Zero-energy scattering off a soft barrier

(a) In three dimensions H = −∇² + V (ħ²/2m = 1), with V = 100r² for r < 1 and V = 0 beyond. The regular zero-energy solution with ℓ = 1 has the radial part r(1 − a/r³) outside. Enclose a.
(b) The regular zero-energy solution with ℓ = 2 has the radial part r²(1 − a/r⁵) outside. The rest is as in (a).

Bounds are rounded outwards (lower ones down, upper ones up). Gaps and percentages come from the rounded numbers as printed.

(a) Write that part as rf. Then f + Kf = 1, where K takes each rⁿ in Vf to ((n + 5)/3 − rⁿ⁺²)/((n + 2)(n + 5)). K is positive for the product (f, g) = (1/3)∫Vfg r⁴dr, and a = (1, (1 + K)⁻¹1). The Born terms are mₖ = (1, Kᵏ1).

m₀ = (1, 1) = 100/21. As K ≥ 0, a ≤ 100/21 < 4.762.

K1 = 25/3 − 25r⁴/7, so m₁ = (1, K1) = 2500/63 − 2500/231 = 20000/693. Schwinger's a ≥ 2(1, g) − (g, (1 + K)g) with constant g gives a ≥ m₀²/(m₀ + m₁) = (100/21)²/(23300/693) = 1100/1631 > 0.674.

m₂ = (K1, K1) = 62500/189 − 125000/693 + 12500/441 = 2600000/14553. The same step on m₀ − a = (1, K(1 + K)⁻¹1) gives a ≤ m₀ − m₁²/(m₁ + m₂) = 100/21 − (20000/693)²/(3020000/14553) = 8700/11627 < 0.749.

So 0.674 ≤ a ≤ 0.749, a gap of 10% of a itself. Numerically (uncertified) a ≈ 0.7165. On the same scale the lower bound misses it by 5.9%, and the upper bounds 4.762 and 0.749 by 565% and 4.5%. The partial sums of the Born series Σ(−1)ᵏmₖ are 4.76, −24.1 and 155, and it diverges, since its terms have begun to grow.

(b) Write that part as r²f. Then f + Kf = 1, where K takes each rⁿ in Vf to ((n + 7)/5 − rⁿ⁺²)/((n + 2)(n + 7)). K is positive for the product (f, g) = (1/5)∫Vfg r⁶dr, and a = (1, (1 + K)⁻¹1).

m₀ = (1, 1) = 20/9. As K ≥ 0, a ≤ 20/9 < 2.223.

K1 = 5 − 25r⁴/9, so m₁ = (1, K1) = 100/9 − 500/117 = 800/117. Schwinger's a ≥ 2(1, g) − (g, (1 + K)g) with constant g gives a ≥ m₀²/(m₀ + m₁) = (20/9)²/(1060/117) = 260/477 > 0.545.

m₂ = (K1, K1) = 500/9 − 5000/117 + 12500/1377 = 392000/17901. The same step on m₀ − a = (1, K(1 + K)⁻¹1) gives a ≤ m₀ − m₁²/(m₁ + m₂) = 20/9 − (800/117)²/(514400/17901) = 44780/75231 < 0.596.

So 0.545 ≤ a ≤ 0.596, a gap of 8.8% of a itself. Numerically (uncertified) a ≈ 0.5774. On the same scale the lower bound misses it by 5.6%, and the upper bounds 2.223 and 0.596 by 285% and 3.2%. The partial sums of the Born series Σ(−1)ᵏmₖ are 2.22, −4.62 and 17.3, and it diverges, since its terms have begun to grow.